Bounding an observable with 2-RDM conditions: 5 electrons in 6 orbitals of TiOCl

TiOCl, linear at the metal. It lies along z. Bond lengths in Å: Ti–O 1.62. We keep 5 electrons in 6 atom-centred combinations of ROHF/def2-SVP orbitals of the doublet, and freeze the other 42. They are 1 = dxz(Ti), 2 = px(O), 3 = dyz(Ti), 4 = py(O), 5 = dx²−y²(Ti), 6 = s(Ti).

H = Σ h_pq E_pq + ½ Σ (pq|rs)(E_pq E_rs − δ_qr E_ps), where E_pq = a_p†a_q + b_p†b_q, and a and b annihilate up and down electrons. Our bounds are for this finite model, defined by these rounded integrals, with h_pq = h_qp, (pq|rs) = (qp|rs) = (rs|pq) and all others zero. All energies are in millihartree.
h11 = −1805, h22 = −2561, h33 = −1805, h44 = −2561, h55 = −1797, h66 = −1358, h12 = −104, h34 = −104
(11|11) = 633, (11|22) = 324, (11|33) = 585, (11|44) = 318, (11|55) = 607, (11|66) = 332, (22|22) = 743, (22|33) = 318, (22|44) = 670, (22|55) = 299, (22|66) = 258, (33|33) = 633, (33|44) = 324, (33|55) = 607, (33|66) = 332, (44|44) = 743, (44|55) = 299, (44|66) = 258, (55|55) = 684, (55|66) = 341, (66|66) = 264
(12|12) = 8, (13|13) = 24, (14|14) = 1, (15|15) = 25, (16|16) = 8, (23|23) = 1, (24|24) = 36, (25|25) = 1, (26|26) = 6, (34|34) = 8, (35|35) = 25, (36|36) = 8, (45|45) = 1, (46|46) = 6, (56|56) = 12
(11|12) = −21, (11|34) = −19, (11|56) = 7, (22|12) = −1, (22|34) = −2, (22|56) = 2, (33|12) = −19, (33|34) = −21, (33|56) = −7, (44|12) = −2, (44|34) = −1, (44|56) = −2, (55|12) = −22, (55|34) = −22, (66|12) = −4, (66|34) = −4
(12|34) = 5, (12|56) = 1, (13|14) = −1, (13|23) = −1, (13|24) = 3, (14|23) = 1, (15|16) = 1, (15|25) = −1, (15|26) = 2, (16|25) = 1, (16|26) = 2, (25|26) = 1, (34|56) = −1, (35|36) = −1, (35|45) = −1, (35|46) = −2, (36|45) = −1, (36|46) = 2, (45|46) = −1

We want two-sided bounds on A = d3, the probability that dyz(Ti) is doubly occupied, in the lowest doublet. Which conditions matter for it? The variational 2-RDM (two-electron reduced density matrix) lower bound, or bootstrap, is a semidefinite program. Its unknowns are the one- and two-body moments (expectation values), and it minimizes ⟨H⟩ under conditions that the true state meets. The moments that it finds, the minimizer, need not be those of any state. They can be taken real, and averaged over spin rotations and the changes of orbitals' signs that leave H unchanged. For an open shell, averaging over rotations makes the program smaller but the bound weaker. We start with the sum rules ⟨N⟩ = 5, ⟨E_pq N⟩ = 5⟨E_pq⟩ and ⟨S²⟩ = ¾, and with ⟨O†O⟩ ≥ 0 for every O that removes two electrons (the P condition), adds two (Q) or moves one (G). To bound A, we minimize ⟨A⟩ or ⟨−A⟩ instead, with the ceiling ⟨H⟩ ≤ −7109.46, which is just above the energy of CI with a fixed number of electrons in each group of orbitals (2 in {1,2}, 2 in {3,4}, 1 in {5}, 0 in {6}). We build several such CI states with the help of the exact eigenvector, and pick one with a small error. At each step we try further conditions, going on to larger ones, up to a limit, if none gains much. We shortlist them by their results, and from that list keep the cheapest that narrows the range at least nine tenths as much as the best. Tables also give the gain in the energy bound.

For orbital 1, say, α1 = a1†a1, β1 = b1†b1, α1′ = 1 − α1, n1 = E11, m1 = 2 − n1, q1 = n1 − 1, S1 is its spin, and s1 and d1 project on single and double occupation. A configuration lists the number of electrons in each orbital. We compare with a trial state, here the lowest doublet eigenvector, at −7109.740. Its main configurations, with their weights rounded down, are 020210 30.2%, 021110 29.6%, 110210 29.6%, 111110 7.2%, 022010 1.3%, 200210 1.3%. Numbers are computed in floating point unless they are called proved. Proved bounds are rounded outwards. Unproved energies and gains can be off by 1 in their last digit, as we round them so that they add up. Working uses the printed numbers, an expectation value given without working uses the unrounded moments, and a 0 may be a small number rounded.

The trial state has ⟨A⟩ = 0.0152. Adding λA to H, made Hermitian, would change its energy by λ⟨A⟩ − ½χλ² to second order, with χ = 0.0334 per hartree. So actual states with a small extra energy g can shift ⟨A⟩ by about √(2χg). P, Q and G bound the energy by −7115.545, which is g = 6.085 below the ceiling, and that suggests a range of ±0.0202. Diagonalizing H + λA for all λ shows that actual doublet states within that g shift it by −0.0135 and +0.0291 at most.

Step 1. The range is 0.0007 to 0.0504, a width of 0.0497. We always look at the end that is further from the trial state's value. Here that is the upper end, the minimizer of ⟨−A⟩. We show a few of the moments, rounded, in units of 10⁻⁴. We mostly pick ones that differ a lot from the trial state's, or that A or a test below depends on.
moment | meaning | trial state | minimizer
d3 | dyz(Ti) doubly occupied | 152 | 504
q3 | excess electrons in dyz(Ti) | −5987 | −5238
q5 | excess electrons in dx²−y²(Ti) | −2 | −506
s5 | dx²−y²(Ti) singly occupied | 9997 | 9482
S3·S4 | spin correlation of dyz(Ti) and py(O) | −2760 | −2859
S4·S5 | spin correlation of py(O) and dx²−y²(Ti) | −248 | −423
E43 | an electron from dyz(Ti) to py(O) | 7405 | 7593
Against the trial state, the minimizer changes the terms of H that move no electrons by +2.85. Among the others, it saves most on moving an electron from dyz(Ti) to py(O) (−6.24).

In the first two steps we search separately for broken equations ⟨[H, E_pq]⟩ = 0, and may reserve a numbered test for one of them, even if other kinds of test promise more. To find the other numbered tests, we scan thousands of simple inequalities at the minimizer, and pick a few that it breaks, favouring short ones with a large estimated gain.

(1) An eigenstate's energy doesn't change to first order when dyz(Ti) is rotated into py(O), so ⟨[H, E43]⟩ = 0. We write out the commutator's largest terms, with the moments as plain numbers, and add the others last.
⟨[H, E43]⟩ = ⟨−1272 E43 + 403 E43n4 + 352 E43q2 + 293 E43m3 − 267 E43q1 + 157 q4 − 157 q3 + …⟩ = −1272(0.7593) + 403(0.6241) + 352(0.5361) + 293(0.6202) − 267(−0.5367) + 157(0.5469) − 157(−0.5238) + 0.01 ≈ −32.48, which is impossible.

(2) The spin of py(O) can couple to dyz(Ti) only while that holds one electron, and S3·S4 is −¾ in a singlet and ¼ in a triplet. So S3·S4 ≥ −¾ s3.
⟨¾ s3 + S3·S4⟩ = ¾(3754) + (−2859) = −43.5, which is impossible. The trial state gives 22.4.

(3) X = α3 + α4 + α5 − 1 takes integer values, so X(X − 1) ≥ 0.
⟨½X(X − 1)⟩ = ⟨1 − α3 − α4 − α5 + α3α4 + α3α5 + α4α5⟩ = 10000 − 2381 − 7735 − 4747 + 118 + 1145 + 3571 = −29, which is impossible. The trial state gives 1.4.

Erdahl's T2 condition is ⟨O†O + OO†⟩ ≥ 0 for any sum O of products of a creator followed by two annihilators. The three-body terms cancel. T2′ extends T2 by letting each of its two squares add its own single annihilators, on any of the same orbitals, to O. Braces limit O to some orbitals. Three sets in braces give the orbitals for each of O's three factors. Doublet or quartet limits O to that spin. We can ask that a few orbitals have a positive reduced density matrix, with only the electron numbers and spins that the other orbitals can complete. Its higher moments are new unknowns, shared with any other condition on those orbitals. The Brillouin conditions are ⟨[H, E_pq]⟩ = 0, which holds in any eigenstate. The stability condition is ⟨[O†, [H, O]]⟩ ≥ 0 for every combination O of the E_pq, which keeps N and S and so can't lower the energy.
A condition's cost is its number of Lagrange multipliers: one for an equation or inequality, and r(r + 1)/2 for each spin block with r rows, which makes 2034 for P, Q and G.
To search for good orbitals for a type of condition, we estimate the gains of many choices for the end that we look at, solve with up to three of the most promising, and list the best for that end. Other candidates may just take the orbitals of a numbered test. In all we solve with 14 conditions, and list 9.
condition | cost | energy gain | least ⟨A⟩ | greatest ⟨A⟩ | width
(1) alone | 1 | 0.000 | 0.0024 | 0.0474 | 0.0450
Brillouin conditions | 15 | 0.000 | 0.0034 | 0.0468 | 0.0434
density matrix of {3,4} | 15 | 0.000 | 0.0007 | 0.0493 | 0.0486
(2) for every choice of orbitals | 30 | 0.000 | 0.0007 | 0.0500 | 0.0493
T2′ on {3,4} | 81 | 0.000 | 0.0007 | 0.0493 | 0.0486
density matrix of {3,4,5} | 104 | 0.632 | 0.0015 | 0.0448 | 0.0433
T2 on {1,2}†{3,4}{5,6} | 172 | 0.700 | 0.0009 | 0.0467 | 0.0458
quartet T2 on {1,2,3,4}†{2,4,6}{3,4,6} | 300 | 0.071 | 0.0007 | 0.0488 | 0.0481
stability condition | 666 | 0.000 | 0.0008 | 0.0504 | 0.0496
The Brillouin conditions close 0% of the energy gap, and 13% of the range. We keep the Brillouin conditions.

Step 2. We look at the upper end, the minimizer of ⟨−A⟩.
moment | meaning | trial state | minimizer
d3 | dyz(Ti) doubly occupied | 152 | 468
q5 | excess electrons in dx²−y²(Ti) | −2 | −537
s3 | dyz(Ti) singly occupied | 3710 | 3422
s5 | dx²−y²(Ti) singly occupied | 9997 | 9449
E21E43 | electrons from dxz(Ti) to px(O) and from dyz(Ti) to py(O) | 3790 | 3232

(4) W = 5 S3·S4 − 3 S3·S5 vanishes unless dyz(Ti) has an unpaired electron. If only orbital 4 has one too, W ≥ −15/4, and if only 5 has, W ≥ −¾. If both have, W is ½ in the quartet and −4 or 3 in the doublets. So W ≥ −4 s3.
⟨4 s3 + 5 S3·S4 − 3 S3·S5⟩ = 4(3422) + 5(−2628) − 3(339) = −469, which is impossible. The trial state gives 358.

(5) This tests the amplitude for moving an electron from dyz(Ti) to py(O) with the T2 operators u = b3†a3a4 and v = b4†a3a4, writing (u,v) for ⟨u†v + vu†⟩.
(u,u) = ⟨α3β3′α4 + α3′β3α4′⟩ = ⟨β3 − α3β3 + α3α4 − β3α4⟩ = 2179 − 468 + 140 − 1892 = −41, which is already impossible
(v,v) = ⟨α3α4β4′ + α3′α4′β4⟩ = ⟨β4 + α3α4 − α3β4 − α4β4⟩ = 7958 + 140 − 1892 − 6090 = 116
(u,v) = ⟨b4†b3 − b4†b3α3 − b4†b3α4⟩ = 3605 − 545 − 3083 = −23
For O = 4u + v, (O,O) = 16(−41) + 116 + 8(−23) = −724, which is impossible. The trial state gives 254.

T1 is like T2, but for products of three annihilators.
We solve with 11 conditions, and list 7.
condition | cost | energy gain | least ⟨A⟩ | greatest ⟨A⟩ | width
T2 on {3,4}†{3}{4} | 13 | 0.000 | 0.0034 | 0.0449 | 0.0415
(5) for every choice of orbitals | 30 | 0.000 | 0.0034 | 0.0453 | 0.0419
T2′ on {3,4}†{3}{4} | 39 | 0.000 | 0.0034 | 0.0449 | 0.0415
quartet T1 on {1,2,3,4,5} | 55 | 0.051 | 0.0034 | 0.0452 | 0.0418
density matrix of {3,4,5} | 104 | 0.635 | 0.0052 | 0.0406 | 0.0354
T2 on {1,2}†{1,2}{5,6} | 172 | 0.398 | 0.0036 | 0.0424 | 0.0388
density matrices of {1,3,4}, {3,4,5} and {3,4,6} | 312 | 0.878 | 0.0055 | 0.0388 | 0.0333
We keep the density matrices of {1,3,4}, {3,4,5} and {3,4,6}.

Step 3. We look at the upper end, the minimizer of ⟨−A⟩.
moment | meaning | trial state | minimizer
d3 | dyz(Ti) doubly occupied | 152 | 388
s5 | dx²−y²(Ti) singly occupied | 9997 | 9411
S1·S6 | spin correlation of dxz(Ti) and s(Ti) | 0 | 25
E21n6 | an electron from dxz(Ti) to px(O), times electrons in s(Ti) | 2 | −227
E21E43 | electrons from dxz(Ti) to px(O) and from dyz(Ti) to py(O) | 3790 | 3259

(6) This tests the amplitude for moving an electron from dxz(Ti) to px(O) with the T2 operators u = b1†a2b6, v = b2†a2b6 and w = b2†a1b6.
(u,u) = ⟨β1′α2β6 + β1α2′β6′⟩ = ⟨β1 − β1α2 − β1β6 + α2β6⟩ = 150
(v,v) = ⟨α2β2′β6 + α2′β2β6′⟩ = ⟨β2 − α2β2 + α2β6 − β2β6⟩ = 1921
(w,w) = ⟨α1β2′β6 + α1′β2β6′⟩ = ⟨β2 − α1β2 + α1β6 − β2β6⟩ = 5945
(u,v) = ⟨b2†b1 − b2†b1α2 − b2†b1β6⟩ = 608
(u,w) = ⟨−a2†b2†b1a1⟩ = −824
(v,w) = ⟨−a2†a1β2 + a2†a1β6⟩ = −3213
For O = 7u − 4v − w, (O,O) = 49(150) + 16(1921) + 5945 − 56(608) − 14(−824) + 8(−3213) = −4185, which is impossible. The trial state gives 963.

(7) While s(Ti) holds one electron, the other orbitals have spin 0 or 1, to make ½ in all. Then S6·S = ½(S² + S6² − (S − S6)²) is ¾ or −¼. So S6·S ≤ ¾ s6.
⟨S6·S⟩ = ⟨¾ s6 + S1·S6 + S2·S6 + S3·S6 + S4·S6 + S5·S6⟩ = ¾(322) + 25 + 24 + 3 + 7 + (−1) = 299.5
⟨¾ s6 − S6·S⟩ = ¾(322) − 299.5 = −58, which is impossible. The trial state gives 0.5.

Three-positivity is ⟨O†O⟩ ≥ 0 for every O with terms of degree one and three, with the three-body moments as new unknowns.
We solve with 19 conditions, and list 10. From a long list like this one we also drop some at random, but never the best of all for that end.
condition | cost | energy gain | least ⟨A⟩ | greatest ⟨A⟩ | width
(7) alone | 1 | 0.157 | 0.0055 | 0.0378 | 0.0323
(6) with any coefficients | 6 | 0.422 | 0.0058 | 0.0371 | 0.0313
(7) for every choice of orbitals | 6 | 0.157 | 0.0055 | 0.0378 | 0.0323
T2 on {1,2}†{1,2}{5,6} | 172 | 0.954 | 0.0063 | 0.0350 | 0.0287
quartet T1 | 210 | 0.315 | 0.0059 | 0.0375 | 0.0316
T2 on {1,2,6} | 423 | 0.575 | 0.0059 | 0.0366 | 0.0307
T1 on {1,2,3,5,6} | 875 | 1.071 | 0.0065 | 0.0354 | 0.0289
three-positivity on {1,2,5} | 1094 | 1.189 | 0.0066 | 0.0360 | 0.0294
T1 on {1,4,6}{2,3,6}{1,2,5,6} | 1299 | 1.128 | 0.0065 | 0.0340 | 0.0275
T2′ on {2,4,6}†{1,6}{1,2,3,4} | 1771 | 2.818 | 0.0076 | 0.0284 | 0.0208
We keep T2′ on {2,4,6}†{1,6}{1,2,3,4}.

Step 4. We look at the upper end, the minimizer of ⟨−A⟩.
moment | meaning | trial state | minimizer
d3 | dyz(Ti) doubly occupied | 152 | 284
s5 | dx²−y²(Ti) singly occupied | 9997 | 9646
S1·S2 | spin correlation of dxz(Ti) and px(O) | −2760 | −2826
S1·S5 | spin correlation of dxz(Ti) and dx²−y²(Ti) | 227 | 446
E21 | an electron from dxz(Ti) to px(O) | 7405 | 7452

(8) The spin of px(O) can couple to dxz(Ti) only while that holds one electron. So S1·S2 ≥ −¾ s1.
⟨¾ s1 + S1·S2⟩ = ¾(3740) + (−2826) = −21, which is impossible. The trial state gives 22.4.

(9) W = 5 S1·S2 − 3 S1·S5 vanishes unless dxz(Ti) has an unpaired electron. If only orbital 2 has one too, W ≥ −15/4, and if only 5 has, W ≥ −¾. If both have, W is ½ in the quartet and −4 or 3 in the doublets. So W ≥ −4 s1.
⟨4 s1 + 5 S1·S2 − 3 S1·S5⟩ = 4(3740) + 5(−2826) − 3(446) = −508, which is impossible. The trial state gives 358.

We solve with 16 conditions, and list 10.
condition | cost | energy gain | least ⟨A⟩ | greatest ⟨A⟩ | width
(8) alone | 1 | 0.000 | 0.0076 | 0.0282 | 0.0206
density matrix of {1,2} | 15 | 0.010 | 0.0076 | 0.0282 | 0.0206
density matrix of {1,2,5} | 104 | 0.616 | 0.0084 | 0.0257 | 0.0173
(9) for every choice of orbitals | 120 | 0.262 | 0.0079 | 0.0272 | 0.0193
T2 on {1,2,5} | 423 | 0.564 | 0.0083 | 0.0261 | 0.0178
stability condition | 666 | 0.000 | 0.0076 | 0.0284 | 0.0208
T1 on {1,2,3,5,6} | 875 | 0.605 | 0.0084 | 0.0264 | 0.0180
density matrices of {1,2,4,5} and {1,2,5,6} | 1692 | 1.558 | 0.0107 | 0.0210 | 0.0103
T2 on {1,2,3,4,5,6}†{1,5}{1,2,3} | 2676 | 0.581 | 0.0083 | 0.0253 | 0.0170
all of T1 | 2695 | 0.893 | 0.0086 | 0.0232 | 0.0146
We keep the density matrices of {1,2,4,5} and {1,2,5,6}.

For comparison, we add whole conditions to P, Q and G in place of ours.
condition | cost | energy gap | width | width with the Brillouin conditions too
all of T1 | 2695 | 4.340 | 0.0397 | 0.0330
all of T2′ | 30201 | 0.250 | 0.0120 | 0.0073

For the member of the multiplet with Sz = S, which S₊ annihilates, instead of the average over rotations, P, Q and G alone would cost 5772 and leave an energy gap of 4.501.

For the conditions that we kept, the Lagrange multipliers write A and −A as constants plus terms with nonnegative expectation values (sum-of-squares certificates, too long to print). Rounding them and the trial state, checking in exact arithmetic and rounding the result outwards proves 0.0107 ≤ ⟨A⟩ ≤ 0.0211.